Blume–Capel model on the breathing kagome lattice, with J₁, J₂ and D

The infinite breathing kagome lattice has sites (0,0), (2,0), (0,2), repeated with periods (5,0) and (0,5), with metric R² = x² + xy + y². Each site has a spin S = 0 or ±1, and H = Σ J SᵢSⱼ + Σ D Sᵢ², counting each pair once, with couplings labelled by symmetry class.

class | R² | example | pairs per site
1 | 4 | (0,0) to (2,0) | 1
2 | 9 | (−3,0) to (0,0) | 1

Bound the ground-state energy per site, E₀, for (J₁, J₂, D) = (4, −1, 2), (3, 1, 2), (4, −2, 1) and (−3, 1, 1).

With spatial averages Q = ⟨S²⟩ and C = ⟨SᵢSⱼ⟩, the energy per site is E = J₁C₁ + J₂C₂ + DQ. An inequality that holds in every state of a small cluster can be averaged over all the cluster's symmetry images. That makes it a linear constraint on these moments in any configuration, periodic or not. Below, a, b, c, … are the values on a cluster's sites, in order, and brackets give the classes of their pairs. Each step adds a constraint that the last optimum violates, and minimizes E again. The steps were picked from a wider search, with the final certificate known.

For (4, −1, 2), E = 2Q + 4C₁ − C₂. Term by term, E ≥ −5 at the moments (Q, C₁, C₂) = (0, −1, 1).
On the pair a (−3,0), b (0,0) [in class 2], the integer N = b−a has ⟨N⟩ = 0 and ⟨N²⟩ = 2Q − 2C₂, so N(N−1) ≥ 0 gives L₁ = Q − C₂ ≥ 0. It was −1 at the last optimum; now linear programming gives E ≥ −4 at (0, −1, 0).
On (0,0), (2,0) [in class 1], a² + b² + 2ab ≥ 0 in all 3² states, so L₂ = Q + C₁ ≥ 0. It was −1; now E ≥ −3 at (1, −1, 1).
On the equilateral triangle a (0,0), b (2,0), c (0,2) [all pairs in class 1], a² + b² + c² + 2ab + 2ac + 2bc ≥ 0 in all 3³ states, so L₃ = Q + 2C₁ ≥ 0. It was −1; now E ≥ −1 at (1, −1/2, 1).
On the sites of L₃, ab + ac + bc ≥ −1 in all 3³ states, so L₄ = 1 + 3C₁ ≥ 0. It was −1/2; now E ≥ −2/3 at (2/3, −1/3, 2/3).
The certificate is E + 2/3 = L₁ + L₃ + (2/3)L₄, in which no term is negative. From above, a search of periodic cells suggests S = −1 where x − y ≡ 0 mod 3; S = +1 for 2; otherwise S = 0 (9-site cell). Per cell SᵢSⱼ sums to −3 over 9 and 6 over 9 pairs, which matches the optimum, so E₀ = −2/3.
Relative to the ordering energy (a uniformly random configuration’s energy minus this one’s), 4/3 + 2/3 = 2, the gap went 217%, 167%, 117%, 17%, 0, and dropping one constraint reopens it to 17% (L₁), 17% (L₃) or 17% (L₄). For general couplings the multipliers are −J₂ on L₁, J₂ + D on L₃ and (J₁ − 2J₂ − 2D)/3 on L₄. Varying D alone, the proof holds for 1 ≤ D ≤ 3. Below 1 the structure is beaten by S = −1 where y ≡ 0, 7 mod 10; otherwise S = +1 (6-site cell), with moments (1, −1/3, 1). Above 3 it is beaten by S = 0 everywhere, with moments (0, 0, 0).

For (3, 1, 2), E = 2Q + 3C₁ + C₂. With L₁ to L₄, E ≥ −1 at (0, 0, −1).
On the sites of L₁, a² + b² + 2ab ≥ 0 in all 3² states, so L₅ = Q + C₂ ≥ 0. It was −1; now E ≥ −1/3 at (2/3, −1/3, −2/3).
On (0,−3), (−3,0), (0,0) [all pairs in class 2], a² + b² + c² + 2ab + 2ac + 2bc ≥ 0 in all 3³ states, so L₆ = Q + 2C₂ ≥ 0. It was −2/3; now E ≥ 0 at (0, 0, 0).
The certificate is E = (3/2)L₃ + (1/2)L₆. Take S = 0 everywhere. Per cell SᵢSⱼ sums to 0 over 3 and 0 over 3 pairs, which matches the optimum, so E₀ = 0.
Relative to the ordering energy, 4/3, the gap went 75%, 25%, 0, and dropping one constraint reopens it to 38% (L₃) or 25% (L₆). For general couplings the multipliers are J₁/2 on L₃, J₂/2 on L₆ and (2D − J₁ − J₂)/2 on Q. Varying J₂ alone, the proof holds for 0 ≤ J₂ ≤ 1. Above 1 the structure is beaten by S = −1 where x − y ≡ 0 mod 5; S = +1 for 2; otherwise S = 0 (3-site cell), with moments (2/3, −1/3, −1/3).

For (4, −2, 1), E = Q + 4C₁ − 2C₂. With L₁ to L₆, E ≥ −7/3 at (1, −1/3, 1).
The certificate is E + 7/3 = L₁ + (4/3)L₄ + (1 − C₂). Take S = −1 where y ≡ 0, 7 mod 10; otherwise S = +1 (6-site cell). Per cell SᵢSⱼ sums to −2 over 6 and 6 over 6 pairs, which matches the optimum, so E₀ = −7/3.
Relative to the ordering energy, 2/3 + 7/3 = 3, dropping one constraint reopens the gap to 11% (L₁) or 22% (L₄). The simpler choice of S = 0 everywhere has moments (0, 0, 0), so the certificate's nonzero terms are L₄ = 1 and 1 − C₂ = 1, and it lies (4/3)·1 + 1 = 7/3 above the lower bound.

For (−3, 1, 1), E = Q − 3C₁ + C₂. With L₁ to L₆, E ≥ −3 at (0, 1, 0).
On the sites of L₂, (a−b)(a−b−1) ≥ 0 gives L₇ = Q − C₁ ≥ 0. It was −1; now E ≥ −5/2 at (1, 1, −1/2).
On the sites of L₆, ab + ac + bc ≥ −1 in all 3³ states, so L₈ = 1 + 3C₂ ≥ 0. It was −1/2; now E ≥ −7/3 at (1, 1, −1/3).
The certificate is E + 7/3 = L₇ + (1/3)L₈ + 2(1 − C₁). Take S = −1 where y ≡ 0 mod 2; otherwise S = +1 (6-site cell). Per cell SᵢSⱼ sums to 6 over 6 and −2 over 6 pairs, which matches the optimum, so E₀ = −7/3.
Relative to the ordering energy, 2/3 + 7/3 = 3, the gap went 22%, 5.6%, 0, and dropping one constraint reopens it to 22% (L₇) or 5.6% (L₈). As Q = 1 + L₇ − (1 − C₁), and Q ≤ 1 always, any configuration within ε of E₀ has 1 − (1/2)ε ≤ Q ≤ 1.

The searches whose results were kept took 0.09 s.